Handy–Bessis bounds for the potential 0.5/r⁸ − 2/r⁴ − 6/r (five dimensions, ℓ = 3)

A particle in five dimensions has H = ½p² + V(r), with V = 0.5/r⁸ − 2/r⁴ − 6/r and ħ = m = 1. Its angular momentum is ℓ = 3. The continuous spectrum starts at 0. Bound the lowest level of this sector, E₀.

Bounds, including derived ones, are rounded outwards (lower ones down, upper ones up). Widths and widening factors come from the printed numbers.

The reduced radial function u obeys −0.5u″ + Uu = Eu, with U = 0.5r⁻⁸ − 2r⁻⁴ + 10r⁻² − 6r⁻¹, and vanishes at the origin faster than any power. The lowest state has no node, so μₜ = ∫rᵗu dr are the moments of a positive measure. For a test function h, (H − E)h = R with
  R = −0.5h″ + (−6r⁻¹ + 10r⁻² − 2r⁻⁴ + 0.5r⁻⁸ − E)h.
At E = E₀, ∫Ru dr = 0. Taking h = rᵗ for any integer t gives
  −Eμₜ − 6μₜ₋₁ − 0.5(t + 4)(t − 5)μₜ₋₂ − 2μₜ₋₄ + 0.5μₜ₋₈ = 0
With μ₀ = 1, in terms of E, μ₁, μ₋₁, μ₋₂, μ₋₃, μ₋₄, μ₋₅ and μ₋₆,
  μ₋₈ = 2E + 12μ₋₁ − 20μ₋₂ + 4μ₋₄
  μ₋₉ = 2Eμ₋₁ + 12μ₋₂ − 18μ₋₃ + 4μ₋₅
  μ₋₇ = 12 + 2Eμ₁ − 20μ₋₁ + 4μ₋₃
  μ₋₁₀ = 2Eμ₋₂ + 12μ₋₃ − 14μ₋₄ + 4μ₋₆

Their Hankel matrix must be positive, also when weighted by r. Where that fails, some h has R > 0, which the integral above forbids at E₀. At E = −0.78,
  h = r⁶ − 40r⁵ + 630r⁴ − 4700r³ + 16000r² − 18000r + 7800
  h″ = 30r⁴ − 800r³ + 7560r² − 28200r + 32000
  R = 0.78r⁶ − 37.2r⁵ + 726.4r⁴ − 7446r³ + 43198r² − 142860r + 256824 − 217400r⁻¹ + 46000.5r⁻² + 35980r⁻³ − 15285r⁻⁴ − 2350r⁻⁵ + 8000r⁻⁶ − 9000r⁻⁷ + 3900r⁻⁸
R is positive for r > 0, with minimum 20 at r ≈ 3.49. As h > 0 too, the local energy E + R/h exceeds E, and E₀ > −0.78 (Barta).
At E = −0.7,
  h = r⁷ − 60r⁶ + 1470r⁵ − 18700r⁴ + 130000r³ − 473000r² + 800000r − 665000 + 250000r⁻¹
  h″ = 42r⁵ − 1800r⁴ + 29400r³ − 224400r² + 780000r − 946000 + 500000r⁻³
  R = 0.7r⁷ − 48r⁶ + 1378r⁵ − 21610r⁴ + 203198r³ − 1185780r² + 4305060r − 9485100 + 11905000.5r⁻¹ − 7204030r⁻² + 650735r⁻³ + 1320650r⁻⁴ − 435000r⁻⁵ − 236500r⁻⁶ + 400000r⁻⁷ − 332500r⁻⁸ + 125000r⁻⁹
R is positive for r > 0, with minimum 83 at r ≈ 5.18. Here h changes sign at r ≈ 1.38 and 8.10. Kept only where h < 0, so that hR < 0, the test function is a trial state of energy below E, so E₀ < −0.7.
The table has the best bounds found as more moments are used, each with an exactly checked h. Diagonalization guides the search for E. The interval's width is relative to the first excitation energy in this sector, E₁ − E₀ ≈ 0.225.

moments | matrix size | E₀ | width | seconds
r⁻⁵ to r³ | 5 | ≥ −1.38 | — | 0.02
r⁻⁶ to r⁴ | 6 | ≥ −0.84 | — | 0.02
r⁻⁷ to r⁵ | 7 | [−0.84, −0.58] | 1.2 | 0.04
r⁻⁸ to r⁶ | 8 | [−0.764, −0.59] | 0.77 | 0.05
r⁻⁹ to r⁷ | 9 | [−0.764, −0.713] | 0.23 | 0.08
r⁻¹¹ to r⁹ | 11 | [−0.743, −0.7294] | 0.060 | 0.1
r⁻¹³ to r¹¹ | 13 | [−0.7361, −0.7327] | 0.015 | 0.2
r⁻¹⁵ to r¹³ | 15 | [−0.73455, −0.73388] | 0.0030 | 0.3
r⁻¹⁷ to r¹⁵ | 17 | [−0.734298, −0.73419] | 4.8×10⁻⁴ | 0.4
r⁻²¹ to r¹⁹ | 21 | [−0.73426664, −0.7342653] | 6.0×10⁻⁶ | 0.7

With moments from r⁻¹¹ to r⁹: leaving out the matrix weighted by r widens the interval to [−0.743, −0.697], by a factor of 3.4.

Let E* be the lowest level for ℓ = 4. With test functions h,
  R = −0.5h″ + (−6r⁻¹ + 15r⁻² − 2r⁻⁴ + 0.5r⁻⁸ − E)h
  −Eμₜ − 6μₜ₋₁ − 0.5(t + 5)(t − 6)μₜ₋₂ − 2μₜ₋₄ + 0.5μₜ₋₈ = 0
  μ₋₈ = 2E + 12μ₋₁ − 30μ₋₂ + 4μ₋₄
  μ₋₉ = 2Eμ₋₁ + 12μ₋₂ − 28μ₋₃ + 4μ₋₅
  μ₋₇ = 12 + 2Eμ₁ − 30μ₋₁ + 4μ₋₃
At E = −0.525,
  h = r⁶ − 60r⁵ + 1400r⁴ − 15700r³ + 84000r² − 180000r + 148000
  h″ = 30r⁴ − 1200r³ + 16800r² − 94200r + 168000
  R = 0.525r⁶ − 37.5r⁵ + 1095r⁴ − 16942.5r³ + 150898r² − 786780r + 2330900 − 3556600r⁻¹ + 2052000.5r⁻² + 359970r⁻³ − 295300r⁻⁴ − 7850r⁻⁵ + 42000r⁻⁶ − 90000r⁻⁷ + 74000r⁻⁸
R is positive for r > 0, with minimum 180 at r ≈ 5.14. Also h > 0, so E* > −0.525.
At E = −0.4,
  h = r⁵ − 50r⁴ + 880r³ − 6000r² + 11000r
  h″ = 20r³ − 600r² + 5280r − 12000
  R = 0.4r⁵ − 26r⁴ + 657r³ − 8130r² + 50958r − 149900 + 163240r⁻¹ + 12000r⁻² − 21999.5r⁻³ − 25r⁻⁴ + 440r⁻⁵ − 3000r⁻⁶ + 5500r⁻⁷
R is positive for r > 0, with minimum 38 at r ≈ 10.7. Here h changes sign at r ≈ 2.83 and 11.9, so E* < −0.4.
Moments from r⁻²¹ to r¹⁹ put E* in [−0.5027682, −0.5027632], and E* − E₀ in [0.23149710, 0.23150344].